The one-dimensional soft-Coulomb model of [H–Be–H]²⁺

Four electrons on a continuous line repel by w(r) = 1/√(r² + 2.25), in atomic units. Fixed nuclei of charges 1, 4 and 1 at x = −3, 1 and 3 attract each with v(x) = −1/√((x + 3)² + 2.25) − 4/√((x − 1)² + 2.25) − 1/√((x − 3)² + 2.25). E is the lowest singlet, and E′ the lowest triplet. Nuclear repulsion is not included.

Bounds, including those on v and orbital energies, are rounded outwards (lower ones down, upper ones up). Gaps come from the printed numbers.

Cutting the line at ±12 with Neumann conditions can only lower E, and v ≥ −0.537 outside. With one, two, three or four electrons out there, their repulsion dropped and the rest bounded as below, the energy is at least −6.577 − 0.537 = −7.114, −5.211 − 2 × 0.537 = −6.285, −2.881 − 3 × 0.537 = −4.492 or −4 × 0.537 = −2.148. So a lower bound for |x| < 12 holds on the whole line, up to −7.114.

At the nuclei, v(−3) = −2/3 − 4/√18.25 − 1/√38.25 = −1.765, v(1) = −1/√18.25 − 8/3 − 1/√6.25 = −3.301 and v(3) = −1/√38.25 − 4/√6.25 − 2/3 = −2.428. Inside the cuts, orbitals 1 to 5 have energies of at least −2.881, −2.202, −1.773, −1.464, −1.178. Dropping w gives E ≥ −2 × 2.881 − 2 × 2.202 = −10.166.

A preliminary trial state gives E ≤ −7.55. Bazley's inequality w ≥ P[P(w + c)⁻¹P]⁻¹P − c holds for any projection P and shift c > 0. If P keeps the orbital products with energy under the cutoff −7.55 + 6c, all others stay at or above −7.55, and a finite matrix gives the bound. Projected singly, the pairs in the orbitals (1,1,2,2), even or odd under exchange, would trade means for harmonic means:
pair | number | ⟨w⟩ | 1/⟨1/(w + 0.02)⟩ − 0.02
(1,1) even | 1 | 0.558 | 0.536
(1,2) odd | 3 | 0.470 − 0.058 ≈ 0.412 | 0.384
(1,2) even | 1 | 0.470 + 0.058 ≈ 0.528 | 0.495
(2,2) even | 1 | 0.443 | 0.383
First order is about −10.166 + 0.558 + 3 × 0.412 + 0.528 + 0.443 ≈ −7.401. The cutoff −7.43 keeps 72 singlets and gives −7.566. The best trial state's main configurations in the first eight orbitals have these uncertified weights.
orbitals | energy | in that matrix's lowest state | in the best trial state
(1,1,2,2) | −2 × 2.881 − 2 × 2.202 = −10.166 | 0.7153 | 0.7120
(1,1,2,4) | −2 × 2.881 − 2.202 − 1.464 = −9.428 | 0.1765 | 0.1777
(1,1,2,3) | −2 × 2.881 − 2.202 − 1.773 = −9.737 | 0.0512 | 0.0515
(1,2,2,3) | −2.881 − 2 × 2.202 − 1.773 = −9.058 | 0.0247 | 0.0256
(1,1,3,3) | −2 × 2.881 − 2 × 1.773 = −9.308 | 0.0227 | 0.0227
(1,1,4,4) | −2 × 2.881 − 2 × 1.464 = −8.690 | 0.0034 | 0.0035
(1,1,3,5) | −2 × 2.881 − 1.773 − 1.178 = −8.713 | 0.0015 | 0.0016
all others | – | 0.0047 | 0.0054

Rayleigh–Ritz with walls at ±12 gives upper bounds, and gaps are relative to w's effect, 2.61.
c | cutoff | Neumann states | lower | upper | gap | time
0.02 | −7.43 | 72 | −7.5656 | −7.5589 | 0.26% | 90 ms
0.15 | −6.65 | 186 | −7.5617 | −7.5595 | 0.084% | 0.12 s
0.3 | −5.75 | 470 | −7.56043 | −7.55972 | 0.027% | 0.22 s
0.5 | −4.55 | 1266 | −7.56002 | −7.55979 | 0.0088% | 1.7 s
So −7.56002 ≤ E ≤ −7.55979. Removing electrons in turn (the least spin is lowest, by Lieb–Mattis) leaves [H–Be–H]³⁺ in [−6.57587, −6.57566], costing 0.98392 to 0.98436, then [H–Be–H]⁴⁺ in [−5.21017, −5.21016], costing 1.36549 to 1.36571, then [H–Be–H]⁵⁺ in [−2.88016, −2.88015], costing 2.33000 to 2.33002.

The same method encloses the other state.
state | bound without w (inside the cuts) | main orbitals and weight | lower | upper | minus E
lowest triplet | −9.737 | (1,1,2,3), 69% | −7.42393 | −7.42314 | [0.13586, 0.13688]

Moving the three nuclei gives:
spacings | nuclear repulsion | that plus E | E′ − E
3, 1 | 4w(1) + 4w(3) + w(4) = 3.6455 | [−4.46718, −4.46634] | [0.22897, 0.23074]
3.5, 1.5 | 4w(1.5) + 4w(3.5) + w(5) = 3.1276 | [−4.70738, −4.70661] | [0.17928, 0.18093]
4, 2 | 4w(2) + 4w(4) + w(6) = 2.6980196 | [−4.86201, −4.86177] | [0.13586, 0.13688]
4.5, 2.5 | 4w(2.5) + 4w(4.5) + w(7) = 2.3549 | [−4.94747, −4.94680] | [0.09944, 0.10172]
5.5, 3.5 | 4w(3.5) + 4w(5.5) + w(9) = 1.8617 | [−4.9997, −4.9983] | [0.0499, 0.0528]
The total falls at each step outwards.